Casimir bounds for Fe₇ as a sulfide-bridged trigonal prism with one end capped

All 7 sites are Fe³⁺ (s = 5/2). H = Σ J Sᵢ·Sⱼ over 12 bonds (model values, cm⁻¹):
J = 400 on 2–3, 2–4, 3–4
J = 300 on 5–6, 5–7, 6–7
J = 250 on 1–2, 1–3, 1–4
J = 200 on 2–5, 3–6, 4–7
Bound E₀, the lowest of its 279,936 energies, by splitting H into solvable pieces.

Bounds, including those in the coupled state's steps, are rounded outwards (lower ones down, upper ones up). Gaps, the slack and its shares come from the printed numbers.

If H is a sum of pieces, E₀ is at least the sum of their lowest eigenvalues. S(A) sums the spins on the sites A, so S(A)² = Σ s(s+1) + 2Σ Sᵢ·Sⱼ. Two such spins of sizes a and b, coupled to c (written a ⊗ b → c), have S(A)·S(B) = [c(c+1) − a(a+1) − b(b+1)]/2. Images are under the 6 symmetries generated by (3 4)(6 7) and (2 3)(5 6).

Minimizing each bond, E₀ ≥ −3×250×(5/2)×(5/2 + 1) − 3×400×(5/2)×(5/2 + 1) − 3×200×(5/2)×(5/2 + 1) − 3×300×(5/2)×(5/2 + 1) = −30187.5. That would need S₂·S(1,3,4,5) = −4×8.75 = −35, below its minimum −27.5.

A star is a site with some of its neighbours. A linear program shares the couplings among stars:
  200 S₂·S(1,3,4,5) ≥ −200×(5/2)×(10 + 1) = −5500; likewise S₃·S(1,2,4,6) and S₄·S(1,2,3,7)
  50 S₁·S(2,3,4) ≥ −50×(5/2)×(15/2 + 1) = −1062.5
  150 S₅·S(6,7) ≥ −150×(5/2)×(5 + 1) = −2250; likewise S₆·S(5,7) and S₇·S(5,6)
Pairs in several pieces get their full J: 200 + 50 = 250 on 1–2; 2×200 = 400 on 2–3; 2×150 = 300 on 5–6 (and pairs equivalent by symmetry). So E₀ ≥ −3×5500 − 1062.5 − 3×2250 = −24312.5. No weights do better: ⟨Sᵢ·Sⱼ⟩ = −85/12 on 1–2, 1–3, 1–4, 2–3, 2–4, 3–4; −6.25 on 2–5, 3–6, 4–7; −7.5 on 5–6, 5–7, 6–7 obeys all such inequalities at this energy. But it makes S(1,2,3,4)² = 35 + 2×(−6×85/12) = −50, below its minimum 0.

Adding triangles and tetrahedra:
  125 S(1,2,3,4)² ≥ 0
  75 S(2,3,4)² ≥ 75×(1/2)×(3/2) = 56.25
  150 S(5,6,7)² ≥ 150×(1/2)×(3/2) = 112.5
  200 S₂·S₅ ≥ −200×(5/2)×(5/2 + 1) = −1750; likewise S₃·S₆ and S₄·S₇
Pairs in several pieces get their full J: 250 + 150 = 400 on 2–3 (and pairs equivalent by symmetry). Subtract the squares' s(s+1) terms, 1175×8.75 = 10281.25. So E₀ ≥ 56.25 + 112.5 − 3×1750 − 10281.25 = −15362.5. Bicliques such as S(1,2)·S(3,4) gain nothing.

S(A)², S(B)² and S(A)·S(B) commute, so mixed pieces are solvable too, bonded or not:
  20 S₁·S(2…7) + 35 S(2…7)² is least at 5/2 ⊗ 1 → 3/2: 20×(−3.5) + 35×2 = 0
  10 S(2,3,4)·S(1,5,6,7) + 20 S(2,3,4)² + S(1,5,6,7)² is least at 1/2 ⊗ 2 → 3/2: 10×(−1.5) + 20×0.75 + 6 = 6
  120 S₂·S(1,3,4,5) + 25 S(1,3,4,5)² is least at 5/2 ⊗ 6 → 7/2: 120×(−17.5) + 25×42 = −1050 [3 images]
  −72 S₁·S(5,6,7) + 60 S(5,6,7)² is least at 5/2 ⊗ 3/2 → 4: −72×3.75 + 60×3.75 = −45
  −130 S₂·S(6,7) + 54 S(6,7)² is least at 5/2 ⊗ 3 → 11/2: −130×7.5 + 54×12 = −327 [3 images]
Pairs in several pieces get their full J: 120 + 2×50 + 20 + 10 = 250 on 1–2; 50 + 20 + 2 − 72 = 0 on 1–5; 2×120 + 70 + 50 + 40 = 400 on 2–3; 120 + 70 + 10 = 200 on 2–5; 70 + 50 + 10 − 130 = 0 on 2–6; 120 + 108 + 70 + 2 = 300 on 5–6 (and pairs equivalent by symmetry). Subtract the squares' s(s+1) terms, 1078×8.75 = 9432.5. So E₀ ≥ 6 − 3×1050 − 45 − 3×327 − 9432.5 = −13602.5.

Any state's mean energy bounds E₀ from above. A collinear state with 3, 4, 5 down frustrates 1–2, 3–4, 6–7 and gives −2×2500 − 2×1875 − 2×1562.5 − 3×1250 + 1562.5 + 1875 + 2500 = −9687.5. In a coupled state Sᵢ acts as gᵢS(A) (projection theorem), with g = 1 at first. Joining A to B adds the energy K times the product S(A)·S(B), where K = Σ J gᵢgⱼ over the bonds between them:
  Align S(4,6) to 5: g = 1/2.
  S₃ with S(4,6), 5/2 ⊗ 5 → 5/2: product (8.75 − 8.75 − 30)/2 = −15, K = 400×(1/2) + 200×(1/2) = 300, energy −4500; g scales by (8.75 − 15)/8.75 = −5/7 and 12/7.
  S(3,4,6) with S₇, 5/2 ⊗ 5/2 → 1: product (2 − 8.75 − 8.75)/2 = −7.75, K = 200×(6/7) + 300×(6/7) = 3000/7, energy −23250/7; g scales by 1/2 and 1/2.
  S(3,4,6,7) with S₅, 1 ⊗ 5/2 → 3/2: product (3.75 − 2 − 8.75)/2 = −3.5, K = 300×(3/7) + 300×(1/2) = 1950/7, energy −975; g scales by (2 − 3.5)/3.75 = −2/5 and 7/5.
  S₁ with S(3…7), 5/2 ⊗ 3/2 → 4: product (20 − 8.75 − 3.75)/2 = 3.75, K = 250×(1/7) + 250×(−6/35) = −50/7, energy −375/14; g scales by (8.75 + 3.75)/20 = 5/8 and 3/8.
  S(1,3…7) with S₂, 4 ⊗ 5/2 → 3/2: product (3.75 − 20 − 8.75)/2 = −12.5, K = 250×(5/8) + 400×(3/56) + 400×(−9/140) + 200×(21/40) = 7195/28, energy < −3212.
So E₀ ≤ −4500 − 23250/7 − 975 − 375/14 − 3212 < −12035, with S = 3/2.

method | certified E₀ | relative gap to −12971
12 bonds | ≥ −30188 | 133%
+ 49 stars | ≥ −24313 | 87%
+ 6 triangles and tetrahedra | ≥ −15363 | 18%
+ 6 bicliques | ≥ −15363 | 18%
9 pieces as above | ≥ −13603 | 4.9%
best mixed pieces found (<0.1 s) | ≥ −13595 | 4.8%
SDP, ⟨O†O⟩ ≥ 0 for O linear in the spins (6 moments, <0.1 s) | ≥ −15039 | 16%
SDP, O quadratic (56 moments, <0.1 s) | ≥ −13299 | 2.5%
collinear | ≤ −9687 | 25%
coupled | ≤ −12035 | 7.2%
matrix-product state (80 multiplets kept, S = 3/2, 2 s) | ≤ −12971 | 0

Uncertified ⟨Sᵢ·Sⱼ⟩, averaged over images, in the matrix-product state (coupled state in brackets): −1.56 (−2.64) on 1–2, −3.47 (−2.46) on 2–3, −6.94 (−6.90) on 2–5, −3.86 (−3.30) on 5–6. The last split's slack, −12971 + 13602.5 = 631.5, divides among its pieces by how far their means in that state (from unrounded correlations) exceed their minima:
piece | mean | minimum | share with images
−130 S₂·S(6,7) + 54 S(6,7)² | −240 | −327 | 41%
120 S₂·S(1,3,4,5) + 25 S(1,3,4,5)² | −993.5 | −1050 | 27%
−72 S₁·S(5,6,7) + 60 S(5,6,7)² | 110 | −45 | 25%
10 S(2,3,4)·S(1,5,6,7) + 20 S(2,3,4)² + S(1,5,6,7)² | 45 | 6 | 6%
20 S₁·S(2…7) + 35 S(2…7)² | 7.2 | 0 | 1%